Hydrogen in a hard sphere with a magnetic field

In atomic units and without spin, H = ½(p + A)² − 1/r, with A = 0.2(−y, x, 0), in the continuum ball r < 6, with ψ = 0 at its wall. Enclose E, the lowest level with L_z = 0 and even parity in z. Levels are counted within that sector.

Bounds are rounded outwards (lower ones and floors down, upper ones up). Gaps come from the printed numbers.

Split off U = 0.02(x² + y²), which is at least 0 in the ball. The rest, including 0.2L_z, separates, and local energies bound its first levels:
level | orbital | at least
1 | 1s | −0.4993
2 | 2s | 0.0127
3 | 3d | 0.1803

Try f = (6 − r)Y(0, 0), where Y(ℓ, m) are normalized spherical harmonics with Condon–Shortley signs.
  (x² + y²)Y(0, 0) = r²[(2/3)Y(0, 0) − (2√5/15)Y(2, 0)], and ⟨r²⟩ = 72/7.
With ⟨½p²⟩ = 5/36 and ⟨1/r⟩ = 5/12, E ≤ 5/36 − 5/12 + 24/175 ≤ −0.1406, and the variance is 0.1352. Temple's bound E ≥ ⟨H⟩ − variance/(ρ − ⟨H⟩) needs a floor ρ under level 2 but above ⟨H⟩, and 0.0127 is one.

To raise it, replace U by sU, so that every level rises with s. A floor ρ for one level then stays valid at larger s. There, each negative root of (H − ρ)v = μ(H − ρ)²v in a basis gives a floor ρ + 1/μ for one of the levels below (Lehmann). With 56 polynomials, and each s chosen beforehand from their Ritz values:
s | floor used | new floors, from level 1 | seconds, given the matrices
1 | 0.1803 for level 3 | −0.4645, 0.1390 | 0.003
With ρ = 0.1390 as the floor for level 2, the single function f gives E ≥ −0.14063 − 0.1352/0.2796 ≥ −0.63. Four orthogonal functions, each normalized, do better:
function | row of H | row of H² | coefficient
(6 − r)Y(0, 0) | −0.141, 0.311, −0.074, 0 | 0.1550, −0.0473, −0.0434, −0.0380 | 10
(6 − r)(r − 3)Y(0, 0) | 0.311, 0.160, −0.078, −0.054 | −0.0473, 0.4661, −0.1064, −0.1423 | −1
r²(6 − r)Y(2, 0) | −0.074, −0.078, 0.425, 0.304 | −0.0434, −0.1064, 0.3613, 0.8123 | 3
r²(6 − r)(r − 21/5)Y(2, 0) | 0, −0.054, 0.304, 1.188 | −0.0380, −0.1423, 0.8123, 2.9790 | −1
That mixture has ⟨H⟩ ≈ −21.051/111 ≈ −0.1896, ⟨H²⟩ ≈ 16.7788/111 ≈ 0.15116 and variance 0.1152, so −0.55 ≤ E ≤ −0.18.

Lehmann's lower bound is Temple's for the best mixture. Here it and Ritz's upper bound use polynomials in r, x, y and z that vanish at the wall, and Δ ≈ 0.603 is the distance to level 2.
degree | functions | Lehmann from 0.0127 | Lehmann from 0.1390 | Ritz | gap/Δ | seconds, given the matrices
1 | 1 | −1.03 | −0.63 | −0.14 | 0.81 | 0.004
2 | 2 | −0.71 | −0.57 | −0.33 | 0.40 | 0.004
3 | 4 | −0.64 | −0.56 | −0.43 | 0.22 | 0.003
4 | 6 | −0.530 | −0.514 | −0.459 | 0.091 | 0.004
5 | 9 | −0.4715 | −0.4684 | −0.4640 | 0.0073 | 0.004
7 | 16 | −0.464472 | −0.464459 | −0.464432 | 4.5e-5 | 0.004
9 | 25 | −0.46443349 | −0.464433463 | −0.464433371 | 1.5e-7 | 0.004

The best function has ⟨x² + y²⟩ ≈ 1.60 (f has 6.86), and its largest weights are 0.99924 on Y(0, 0), 7.5e-4 on Y(2, 0) and 1.7e-6 on Y(4, 0) (uncertified).

Scaling the applied field:
factor | steps in s | level 2's floor before | after | lower | upper
0.1 | 0 | 0.0127 | 0.0127 | −0.498893 | −0.498892
0.3 | 0 | 0.0127 | 0.0127 | −0.495850 | −0.495849
0.7 | 1 | 0.0127 | 0.0843 | −0.481402 | −0.481401
1 | 1 | 0.0127 | 0.1390 | −0.464434 | −0.464433
1.3 | 1 | 0.0127 | 0.1690 | −0.443340 | −0.443339